Certifying the spin gap of the cation of tetrathiafulvalene in the Pariser–Parr–Pople model

The neutral parent is C₆H₄S₄, with the SMILES C1=CSC(=C2SC=CS2)S1. Its 10 heavy atoms, numbered in that order, have one π orbital each, and the 11 bonds are 1–2–…–9, 1–10, 4–10 and 5–9. The Hamiltonian is H = −t Σ hᵢⱼ + Σ εᵢnᵢ + U Σ nᵢ↑nᵢ↓ + Σ Vᵢⱼ(nᵢ − zᵢ)(nⱼ − zⱼ), where hᵢⱼ = Σσ (c†ᵢσ cⱼσ + h.c.) hops along a bond. Here t = 2.4 eV and U = 11.26 eV. The site energy εᵢ is −8 eV on sulfurs 3, 6, 9 and 10, and 0 elsewhere. The core charge zᵢ is 2 on atoms 3, 6, 9 and 10, and 1 elsewhere. The geometry is idealized as flat, with bonds of 1.4 Å, regular rings and radial bonds from the rings; 3–4–5–6 is trans. The last sum has each pair of atoms once. At r Å apart, Vᵢⱼ is Ohno's form U/√(1 + (Ur/14.4)²) rounded to 0.01 eV, which at the shortest distances gives 7.59 eV at 1.40 Å, 5.54 eV at 2.265 Å and 5.14 eV at 2.49 Å.

For 13 π electrons in this finite lattice model, E(S) is the lowest energy with total spin S. Which spin lies lowest, and by how much?

Bounds are rounded outwards (lower ones down, upper ones up). Gaps and percentages come from the rounded numbers.

The Hückel levels are −10.2120, −9.7347, −8.5271 (twice), −2.4000, −1.7606, −0.1880, 2.9271 (twice) and 3.4952 eV, so 13 free electrons leave an open shell, with one in the orbital at −0.1880 eV. Atom by atom, the frontier orbital is (0.25, 0.25, −0.23, 0.51, 0.51, −0.23, 0.25, 0.25, −0.23, −0.23) at −0.1880 eV.

S | multiplets | free electrons | E(S) ≤ (numerical eigenvector)
1/2 | 13,860 | −82.51 | −47.772
3/2 | 9,240 | −77.82 | −43.348
5/2 | 1,980 | −72.50 | −39.245
7/2 | 120 | −60.47 | −35.232

The trial states suggest Δ = E(3/2) − E(1/2) ≈ 4.424 eV, but a positive lower bound on Δ needs a lower bound on E(3/2) above −47.772 eV. We minimize ⟨H⟩ over moments for which ⟨A†B⟩ is a positive semidefinite matrix, and verify the dual solution in interval arithmetic. The sector enters as ⟨A†Z⟩ = 0 for Z = Σnᵢ − 13 and the total Sᶻ − S and S⁺, which annihilate a multiplet's top state. Moments are averaged over the four permutations of the atoms that preserve H. Rung 0 draws A and B from 1, cᵢσ, nᵢ, nᵢ↑nᵢ↓, cᵢ↑cᵢ↓ and the spins Sᵢ, and each later rung adds a family, all together with adjoints, spin-rotated images and i ↔ j.

rung | added | moments | seconds | E(1/2) ≥ | E(3/2) ≥ | Δ ≥ | Δ ≤
0 | – | 183 and 183 | 0.4 | −54.015 | −48.844 | −1.072 | 10.667
1 | nᵢ↓cᵢ↑ on the 10 atoms | 259 and 259 | 0.5 | −51.866 | −47.890 | −0.118 | 8.518
2 | c†c and cc on all 45 pairs (the D, Q and G conditions) | 2179 and 2179 | 117 | −47.976 | −43.857 | 3.915 | 4.628
3 | Sᶻᵢcⱼ↑ + S⁻ᵢcⱼ↓ on the 11 bonds | 2383 and 2383 | 124 | −47.976 | −43.857 | 3.915 | 4.628
4 | nᵢcⱼ↑ on the 11 bonds | 2772 and 2772 | 133 | −47.974 | −43.851 | 3.921 | 4.626
5 | c†ⱼ↓cᵢ↑cᵢ↓ on the 11 bonds | 3318 and 3318 | 151 | −47.960 | −43.829 | 3.943 | 4.612
6 | Sᶻᵢcₖ↑ + S⁻ᵢcₖ↓ on the 14 pairs i, k two bonds apart | 4244 and 4244 | 210 | −47.940 | −43.807 | 3.965 | 4.592

Rung 2 is the first to prove Δ > 0, and the last bracket is 14% as wide as the expected gap. For the other spins, rung 0 without the condition on S⁺ gives E(S) ≥ −43.323 eV for all S ≥ 5/2. So the ground state is a doublet, and these bounds put every other spin at least 3.965 eV higher. The differences of each rung's two lower bounds, 3.976, 4.119, 4.119, 4.123, 4.131 and 4.133 eV from rung 1 on, are only estimates. At rung 2, a rotation-invariant mixture with only ⟨S²⟩ ≥ 15/4 has 864 moments and gives E(3/2) ≥ −46.044 eV, a loss of 2.187 eV. Keeping Sᶻ = 3/2 but dropping the condition on S⁺ gives −43.862 eV, a loss of 0.005 eV.

Some uncertified moments at rung 6, beside the symmetry-averaged trial states', are:

moment | S = 1/2, optimum | S = 1/2, trial | S = 3/2, optimum | S = 3/2, trial
⟨Sᶻ₁⟩ | 0.006 | 0.004 | 0.127 | 0.129
⟨Sᶻ₃⟩ | 0.105 | 0.108 | 0.193 | 0.224
⟨Sᶻ₄⟩ | 0.028 | 0.025 | 0.110 | 0.044
⟨h₁₂⟩ | 1.294 | 1.313 | 1.013 | 1.106
⟨h₁,₁₀⟩ | 1.145 | 1.152 | 0.887 | 0.806
⟨h₃₄⟩ | 0.886 | 0.891 | 0.732 | 0.784
⟨h₄₅⟩ | 0.766 | 0.795 | 0.682 | 0.790
electrons per orbital at −2.4000 | 1.972 | 1.978 | 1.905 | 1.981
electrons per orbital at −1.7606 | 1.841 | 1.844 | 1.608 | 1.795
electrons per orbital at −0.1880 | 1.195 | 1.228 | 1.180 | 1.238
electrons per orbital at 2.9271 | 0.251 | 0.236 | 0.528 | 0.569
electrons per orbital at 3.4952 | 0.455 | 0.421 | 0.690 | 0.535